Ground state of 23 particles with the Coulomb repulsion 1/r on a sphere under gravity

23 identical classical particles lie on the sphere ρ² + z² = 1, each with the energy U = (1 + z) (ρ is the distance from the z axis). Each of the 253 pairs adds v = 1/r, with r the straight-line distance. Enclose the lowest energy E₀ over all configurations.

Bounds are rounded outwards (lower ones down, upper ones up). Gaps come from the printed bounds, and shares of the gap are rounded so that they add up.

The tangent in r² at r = 1.45 gives v ≥ 1.0344 − 0.16401r² (rounded outwards). All points lie in a ball of squared radius 1, so Σ_pairs r² ≤ 529, while U ≥ 0, and E₀ ≥ 174.9.

The best of 600 numerical descents (point group C3), with its particles grouped by place on the meridian, and with distances and energies from the unrounded positions:
particles | ρ | z | azimuths φ (°) | nearest r | ΣU | Σv within
1 | 0 | 1 | – | 0.797 | 2.0000 | 0
3 | 0.731 | 0.682 | 98 218 338 | 0.757 | 5.0461 | 2.3684
3 | 0.832 | 0.554 | 41 161 281 | 0.76 | 4.6628 | 2.0810
9 | 0.98 to 1 | −0.22 to 0.05 | 0 38 79 120 158 199 240 278 319 | 0.702 | 8.2228 | 29.6184
6 | 0.64 to 0.75 | −0.77 to −0.67 | 60 117 180 237 300 357 | 0.679 | 1.7090 | 15.6519
1 | 0 | −1 | – | 0.685 | 0 | 0
Pairs between rows add 154.8903. The total, verified and rounded up, gives E₀ ≤ 226.26.

Let K(x, x′) = Σ_m K_m(s, s′) cos m(φ − φ′), s being the place on the meridian. If each K_m is a positive semidefinite form in a few functions of s, then Σ_ij K, with i = j included, is a sum of squares. Subtracting it and sharing the one-body terms among the pairs gives E₀ ≥ 253 min [v − 2K(x, x′) + W(x) + W(x′)] with W = [U − K(x, x)]/22. With functions adapted to the trial configuration above, a semidefinite program picks K at sampled positions, and the minimum is then bounded rigorously on small cells that cover all positions. Its dual, the relaxed optimum, is a pair distribution that no configuration need have. The table gives its (uncertified) particle count and mean z in zones cut midway between the rows above. Gaps are relative to 23a|v′(a)| = 32.8, with a = 0.701 the median nearest distance.
functions for m = 0, 1, … | relaxed optimum | lower bound | gap | seconds
5 3 1 | 0.05 at 0.99, 0.97 at 0.68, 8.43 at 0.56, 1.38 at −0.16, 12.11 at −0.6, 0.06 at −0.99 | 210.6 | 48% | 4.5
6 4 3 2 1 | 0.64 at 0.98, 3.05 at 0.79, 2.4 at 0.39, 10.73 at −0.08, 5.36 at −0.74, 0.82 at −0.98 | 222.57 | 11% | 6.3
9 6 5 4 3 3 1 | 0.61 at 0.95, 3.35 at 0.78, 2.74 at 0.43, 9.51 at −0.08, 5.95 at −0.71, 0.84 at −0.97 | 225.69 | 1.7% | 7.7
12 9 8 7 6 5 4 4 2 1 1 | 0.75 at 0.96, 2.89 at 0.77, 3.09 at 0.49, 9.14 at −0.07, 6.34 at −0.7, 0.79 at −0.97 | 225.99 | 0.82% | 8.4
13 12 11 10 9 8 7 6 5 4 3 1 1 | 0.77 at 0.96, 3.02 at 0.77, 3.26 at 0.46, 8.78 at −0.08, 6.29 at −0.69, 0.88 at −0.97 | 226.02 | 0.73% | 15

Of the best kernel's gap of 0.24 (with shares from unrounded values), 34% is the trial's Σ_ij K, led by m = 3 (23%), m = 0 (6%) and m = 6 (4%). Passing from sampled positions to whole cells loses 19%, and the rest is pairs above the minimum.

The number n of particles with z > cos(π/8) ≈ 0.924 is 1 in the trial and 0.77 in the best kernel's relaxed optimum. Once n is fixed, pairs with two, one or no particles there can have separate minima. For n = 1 a new kernel gives 22 × 0.89344 + 231 × 0.89336 ≥ 226.02. One more kernel is made for n = 0 and one for n = 2 to 23 together (50 s in all), and each n takes the best bound from any kernel, the earlier ones included:
n | E, at least
0 to 1 | 226.02
2 | 226.03
3 | 226.11
4 | 226.19
5 to 23 | 226.27
Bounds above 226.26 rule out all but n = 0 to 4 for a ground state. In all, 226.02 ≤ E₀ ≤ 226.26, a gap of 0.73% against the tangent's 157%.